A local energy with a node for a quartic single well

(a) A particle on the line has H = −d²/dx² + V with V = x⁴ + 4x (ħ²/2m = 1). E₀ < E₁ < … are its levels. Bound the excited level E₁.
(b) As in (a), with V = x⁴ + 9x.

Bounds are rounded outwards (lower ones down, upper ones up). Gaps and percentages come from the rounded numbers as printed.

(a) Let ξ = P exp(−∫W dx) have one node. States that vanish at ξ's node form a subspace of codimension one, on which Barta's argument works on each side, so E₁ ≥ inf U with U = Hξ/ξ = V + W′ − W² + (2WP′ − P″)/P. W is chosen to cancel the pole, and primes mean d/dx.

Take P = x + 2/3 and W = 5x/3 + 10/9. Then
  2WP′ − P″ = 10x/3 + 20/9 = (10/3)(x + 2/3)
  V + W′ − W² = x⁴ − 25x²/9 + 8x/27 + 35/81
  U = x⁴ − 25x²/9 + 8x/27 + 305/81
  U − 7/5 = x⁴ − 25x²/9 + 8x/27 + 958/405 = (x² − 3/2)² + (2/9)(x + 2/3)² + 1/60 ≥ 0
so E₁ ≥ 7/5 = 1.4.

Take P = x + 7/10 and W = −x²/2 + 5x/4 + 28/25. Then
  2WP′ − P″ = −x² + 5x/2 + 56/25 = (16/5 − x)(x + 7/10)
  V + W′ − W² = 3x⁴/4 + 5x³/4 − 177x²/400 + x/5 − 11/2500
  U = 3x⁴/4 + 5x³/4 − 177x²/400 − 4x/5 + 7989/2500
  U − 17/6 = (3/4)(x² + 5x/6 − 2/3)² + (11/300)(x + 5/11)² + 881/41250 ≥ 0
so E₁ ≥ 17/6 > 2.83.

Upper bound. The eigenvalues of H on any two-dimensional subspace, its Ritz values, lie above E₀ and E₁ in turn. Take φ = e^(−(x + 1/2)²) and the orthogonal χ = (x + 1/2)φ. Matrix elements are taken as (g, Hh) = ∫(g′h′ + Vgh). Averaging over the normalized φ², x is Gaussian with mean −1/2 and variance 1/4, so ⟨x⟩ = −1/2, ⟨x²⟩ = 1/2, ⟨x³⟩ = −1/2, ⟨x⁴⟩ = 5/8, ⟨x⁵⟩ = −13/16 and ⟨x⁶⟩ = 19/16. Then
  (φ, Hφ) = ⟨x⁴ + 4x² + 8x + 1⟩ = 5/8 + 2 − 4 + 1 = −3/8
  (φ, Hχ) = ⟨x⁵ + x⁴/2 + 4x³ + 10x² + 3x − 1/2⟩ = −13/16 + 5/16 − 2 + 5 − 3/2 − 1/2 = 1/2
  (χ, Hχ) = ⟨x⁶ + x⁵ + 17x⁴/4 + 12x³ + 6x² − x + 1/4⟩ = 19/16 − 13/16 + 85/32 − 6 + 3 + 1/2 + 1/4 = 25/32
  ‖χ‖² = ⟨x² + x + 1/4⟩ = 1/2 − 1/2 + 1/4 = 1/4
The Ritz values solve (E + 3/8)(E − 25/8) = 1, so E₀ ≤ 11/8 − √((7/4)² + 1) = 11/8 − √65/4 < −0.64 and E₁ ≤ 11/8 + √((7/4)² + 1) = 11/8 + √65/4 < 3.40.

So 2.83 ≤ E₁ ≤ 3.40, a gap of 14% of the spacing E₁ − E₀ (3.97). Numerically (uncertified) E₁ ≈ 3.255. On the same scale the lower bounds 1.40 and 2.83 miss it by 47% and 11%, and the upper by 3.7%.

(b) Take P = x + 1 and W = 1 − x². Then
  2WP′ − P″ = 2 − 2x² = (2 − 2x)(x + 1)
  V + W′ − W² = 2x² + 7x − 1
  U = 2x² + 5x + 1
  U + 17/8 = 2x² + 5x + 25/8 = 2(x + 5/4)² ≥ 0
so E₁ ≥ −17/8 > −2.13.

Upper bound. Take φ = e^(−3(x + 1)²/2) and the orthogonal χ = (x + 1)φ. Averaging over the normalized φ², x is Gaussian with mean −1 and variance 1/6, so ⟨x⟩ = −1, ⟨x²⟩ = 7/6, ⟨x³⟩ = −3/2, ⟨x⁴⟩ = 25/12, ⟨x⁵⟩ = −37/12 and ⟨x⁶⟩ = 347/72. Then
  (φ, Hφ) = ⟨x⁴ + 9x² + 27x + 9⟩ = 25/12 + 21/2 − 27 + 9 = −65/12
  (φ, Hχ) = ⟨x⁵ + x⁴ + 9x³ + 36x² + 33x + 6⟩ = −37/12 + 25/12 − 27/2 + 42 − 33 + 6 = 1/2
  (χ, Hχ) = ⟨x⁶ + 2x⁵ + 10x⁴ + 45x³ + 66x² + 33x + 4⟩ = 347/72 − 37/6 + 125/6 − 135/2 + 77 − 33 + 4 = −1/72
  ‖χ‖² = ⟨x² + 2x + 1⟩ = 7/6 − 2 + 1 = 1/6
The Ritz values solve (E + 65/12)(E + 1/12) = 3/2, so E₀ ≤ −11/4 − √((8/3)² + 3/2) = −11/4 − √310/6 < −5.68 and E₁ ≤ −11/4 + √((8/3)² + 3/2) = √310/6 − 11/4 < 0.19.

So −2.13 ≤ E₁ ≤ 0.19, a gap of 40% of the spacing E₁ − E₀ (5.74). Numerically (uncertified) E₁ ≈ 0.000. On the same scale the lower bound misses it by 37%, and the upper by 3.3%.